Weighted cluster bounds for the attractive Hubbard model on the dimerized chain at n = 1

Spin-½ electrons move on an infinite one-dimensional lattice with sites A and B in each cell. Each cell's bonds, with the far end's cell offset in brackets, are of two types:
  α (strong): A–B, with t = 1
  β (weak): B–A(1), with t = 0.3
Each site has two bonds.

  H = −Σ_bonds t T_ij + Σ_sites (U/2) q_i²,

with T_ij = Σ_σ (c†_iσ c_jσ + h.c.) and q_i = n_i − 1. Here U = −1. There is n = 1 electron per site, and e is the ground-state energy per site. How well do clusters of 2 to 8 sites, and stars, bound e from below?

Bounds are rounded outwards (lower ones down, upper ones up), and levels are rounded down unless marked “about”. Unless stated otherwise, gaps and percentages come from the printed numbers.

Single bonds. Sharing each site's terms equally among its bonds writes H as a sum of two-site operators h.
  α, 1 per cell: h = −T_12 − 0.25(q_1² + q_2²). Its covalent and even ionic singlets form [[0, −2], [−2, −0.5]]. With N = 0 to 4 electrons the lowest levels are −0.5, −1.25, −0.25 − 0.25√65 ≥ −2.2656, −1.25 and −0.5.
  β, 1 per cell: h = −0.3 T_12 − 0.25(q_1² + q_2²). Its covalent and even ionic singlets form [[0, −0.6], [−0.6, −0.5]]. The levels are −0.5, −0.55, −0.9, −0.55 and −0.5.
The minima add, so e ≥ [−2.2656 − 0.9]/2 = −1.5828.

Stars. Give each site its own terms and half of each of its bonds. Its neighbours then enter through a single orbital 2, with hopping ½√(Σt²).
  Σt² = 1² + 0.3², so h = −√0.2725 T_12 − 0.5 q_1², with lowest levels −0.5, −0.25 − 0.05√134 ≥ −0.8288, −0.25 − 0.05√461 ≥ −1.3236, −0.25 − 0.05√134 ≥ −0.8288 and −0.5 for N = 0 to 4.
So e ≥ 2 × (−1.3236)/2 = −1.3236.

Upper bounds come from trial states. Uncorrelated sites, filled at random so as to minimize just the on-site terms, have energy −0.5. A Hartree–Fock state with no appreciable local spins and about equal densities on all sites gives e ≤ −1.272629. Matrix-product states of bond dimension 16 and 40 give e ≤ −1.301805 and −1.301838. A gap is the distance from a lower bound to −1.301838, relative to the energy −0.5 + 1.301838 = 0.801838 gained over the uncorrelated sites.

Anderson's clusters. Averaging a ground state over the lattice's symmetries keeps its energy and gives equivalent terms equal means. All sites are equivalent. So if a cluster operator h has the same total coefficient, for each type of term, as one cell of H, then 2e = ⟨h⟩, which is at least the lowest level λ of h over all sectors of particle number and Sᶻ. Particle–hole symmetry makes a chemical potential unnecessary. A cluster's means refer to the lowest state of h, or to a mixture if there are several. The table gives the lower bound on e when each total is shared equally, and when the shares are optimized. Sites are named by position, so B1 is site B of cell 1.
row | sites | bonds | largest sector | equal weights | optimized | gap | seconds
(a) | A0 B0 A1 | 1α 1β | 9 | −1.380471 | −1.322133 | 2.5% | <0.1
(b) | A0 B0 A1 B1 | 2α 1β | 36 | −1.322208 | −1.321477 | 2.4% | <0.1
(c) | A0 B0 A1 B1 A2 | 2α 2β | 100 | −1.346594 | −1.304713 | 0.36% | 0.2
(d) | A0 B0 A1 B1 A2 B2 | 3α 2β | 400 | −1.312306 | −1.304631 | 0.35% | 0.3
(e) | A0 B0 A1 B1 A2 B2 A3 | 3α 3β | 1225 | −1.333140 | −1.302365 | 0.066% | 1
(f) | A0 B0 A1 B1 A2 B2 A3 B3 | 4α 3β | 4900 | −1.308860 | −1.302353 | 0.064% | 9
With equal weights (c) and (e) each lose to some smaller cluster. Optimized, (c) with 5 sites beats every equal-weight row.

Number the sites as listed, from 1. Row (a) has bonds α 12, β 23. Its optimized weights round to
  h = −T_12 − 0.3 T_23 − 0.34 q_1² − 0.66 q_2².
With 0, 1, 2, … electrons the lowest levels are about −1.00, −1.58, −2.645, −2.643, −2.645, −1.58, −1.00. The proved minimum gives e ≥ −2.645047/2 ≥ −1.322524. A separate certificate, not shown, has less rounded coefficients, and its own minimum over all particle numbers gives −1.322133.

Row (b) has bonds α 12 34, β 23. Its optimized weights round to
  h = −(T_12 + T_34)/2 − 0.3 T_23 − 0.22(q_1² + q_4²)/2 − 0.78(q_2² + q_3²)/2.
The levels are about −1.00, −1.40, −1.99, −2.26, −2.643, −2.26, −1.99, −1.40, −1.00. The proved minimum gives e ≥ −2.642953/2 ≥ −1.321477.

Row (c) has bonds α 12 34, β 23 45. Its optimized weights round to
  h = −0.13 T_12 − 0.87 T_34 − 0.16 T_23 − 0.14 T_45 − 0.03 q_1² − 0.11 q_2² − 0.44 q_3² − 0.42 q_4².
The levels are about −1.00, −1.48, −2.41, −2.48, −2.610, −2.609, −2.610, −2.48, −2.41, −1.48, −1.00. The proved minimum gives e ≥ −2.609571/2 ≥ −1.304786. A separate certificate with less rounded coefficients gives −1.304713.

Row (e) has bonds α 12 34 56, β 23 45 67. In its certificate, h is the sum over rows of the coefficient times the average of the operators.
operators | equal share | mean at equal shares (uncertified) | optimized coefficient, rounded
T_ij on α bonds, total −1:
  T_12 | 1/3 | 1.94 | −0.02
  T_34 | 1/3 | 1.92 | −0.5
  T_56 | 1/3 | 1.89 | −0.48
T_ij on β bonds, total −0.3:
  T_23 | 1/3 | 0.29 | −0.08
  T_45 | 1/3 | 0.29 | −0.15
  T_67 | 1/3 | 0.43 | −0.07
q_i², total −1:
  q_1² | 1/7 | 0.60 | 0
  q_2² | 1/7 | 0.60 | −0.02
  q_3² | 1/7 | 0.60 | −0.23
  q_4² | 1/7 | 0.60 | −0.27
  q_5² | 1/7 | 0.60 | −0.26
  q_6² | 1/7 | 0.60 | −0.22
  q_7² | 1/7 | 0.96 | 0
The levels are about −1.00, −1.33, −1.85, −2.12, −2.573, −2.586, −2.605, −2.605, −2.605, −2.586, −2.573, −2.12, −1.85, −1.33, −1.00. The proved minimum gives e ≥ −2.604779/2 ≥ −1.302390. A separate certificate with less rounded coefficients gives −1.302365. Equal weights let ⟨q_7²⟩ exceed ⟨q_6²⟩ by 0.36, and the optimum brings both to about 0.62.

Reweighting (e) gains 0.030775, or 98% of its gap at equal weights. By the unrounded bounds of separate runs, reweighting only q_i² gives 79% of that gain and only T_ij gives 4%.

Result: −1.302353 ≤ e ≤ −1.301838, a gap of 0.064%. The lower bound comes from row (f), by a separate certificate that is not shown. The best mean-field energy found, −1.272629, is too high by 0.029209 to 0.029724.